Three bosons in a double well, in one dimension

Three bosons (ħ = m = 1) move in the continuum on the whole line, in the potential v(x) = −5/cosh²((x + 1.25)/0.75) − 5/cosh²((x − 1.25)/0.75). They have the softened dipolar repulsion w(r) = 0.5/(r² + 0.5625)^(3/2). E is the lowest level, and E′ the second level.

Bounds, including those on v, orbital energies and Onsager's cost, are rounded outwards (lower ones down, upper ones up). Gaps come from the printed numbers.

Cutting the line at ±6 with Neumann conditions can only lower E, and v ≥ −0.001 outside. With one, two or three particles out there, their repulsion dropped and the rest bounded as below, the energy is at least −6.660 − 0.001 = −6.661, −3.401 − 2 × 0.001 = −3.403 or −3 × 0.001 = −0.003. So a lower bound for |x| < 6 holds on the whole line, up to −6.661.

Inside the cuts, orbitals 1 to 7 have energies of at least −3.401, −3.284, −1.112, −0.483, 0.034, 0.099, 0.398. Dropping w gives E ≥ −3 × 3.401 = −10.203.

Onsager: w is positive definite, so the three particles with countercharges 1.1 and 1.1 at −1.25 and 1.25 have energy ≥ 0, self-terms included. In place of their repulsion, v gains 1.1w(|x + 1.25|) + 1.1w(|x − 1.25|), at a cost of ½(3 + 1.1² + 1.1²)w(0) + 1.21w(2.5) ≤ 3.246. The new levels inside the cuts give E ≥ −3 × 2.432 − 3.246 = −10.542, worse than dropping w.

A preliminary trial state gives E ≤ −9.34. Bazley's inequality w ≥ P[P(w + c)⁻¹P]⁻¹P − c holds for any projection P and shift c > 0. If P keeps the orbital products with energy under the cutoff −9.34 + 3c, all others stay at or above −9.34, and a finite matrix gives the bound. Projected singly, the pairs in the orbitals (1,1,1), even or odd under exchange, would trade means for harmonic means:
pair | number | ⟨w⟩ | 1/⟨1/(w + 0.5)⟩ − 0.5
(1,1) even | 3 | 0.391 | 0.234
First order is about −10.203 + 3 × 0.391 ≈ −9.030. The cutoff −7.84 keeps five states and gives −9.431. The best trial state's main configurations in the first eight orbitals have these uncertified weights.
orbitals | energy | in that matrix's lowest state | in the best trial state (hard-wall orbitals)
(1,1,1) | −3 × 3.401 = −10.203 | 0.8116 | 0.8033
(1,2,2) | −3.401 − 2 × 3.284 = −9.969 | 0.1877 | 0.1912
(1,3,3) | −3.401 − 2 × 1.112 = −5.625 | left out | 0.0008
(1,1,3) | −2 × 3.401 − 1.112 = −7.914 | 0.0006 | 0.0008
(2,2,5) | −2 × 3.284 + 0.034 = −6.534 | left out | 0.0006
(2,2,7) | −2 × 3.284 + 0.398 = −6.170 | left out | 0.0005
(1,1,7) | −2 × 3.401 + 0.398 = −6.404 | left out | 0.0005
all others | – | 0.0001 | 0.0023

Rayleigh–Ritz with walls at ±6 gives upper bounds, and gaps are relative to w's effect, 0.857.
c | cutoff | Neumann states | lower | upper | gap | time
0.5 | −7.84 | 5 | −9.44 | −9.32 | 14% | 40 ms
1 | −6.34 | 17 | −9.391 | −9.328 | 7.4% | 50 ms
2 | −3.34 | 54 | −9.358 | −9.342 | 1.9% | 60 ms
3 | −0.34 | 155 | −9.3502 | −9.3441 | 0.71% | 80 ms
7 | 11.66 | 1062 | −9.34598 | −9.34557 | 0.048% | 0.85 s
So −9.34598 ≤ E ≤ −9.34557. Removing particles in turn leaves two particles in [−6.65909, −6.65908], costing 2.68648 to 2.68690, then one particle in [−3.40030, −3.40028], costing 3.25878 to 3.25881.

The same method encloses the other states.
state | bound without w (inside the cuts) | main orbitals and weight | lower | upper | minus E
second level | −10.086 | (2,2,2), 66% | −9.08085 | −9.08037 | [0.26472, 0.26561]
third level | −9.969 | (1,2,2), 77% | −7.89452 | −7.89356 | [1.45105, 1.45242]

Other repulsions give:
w | E | E′ − E
0.05/(r² + 0.5625)^(3/2) | [−10.09541, −10.09537] | [0.17981, 0.17990]
0.125/(r² + 0.5625)^(3/2) | [−9.95870, −9.95856] | [0.22231, 0.22262]
0.25/(r² + 0.5625)^(3/2) | [−9.74776, −9.74732] | [0.24290, 0.24385]
0.75/(r² + 0.5625)^(3/2) | [−8.9618, −8.9596] | [0.2830, 0.2880]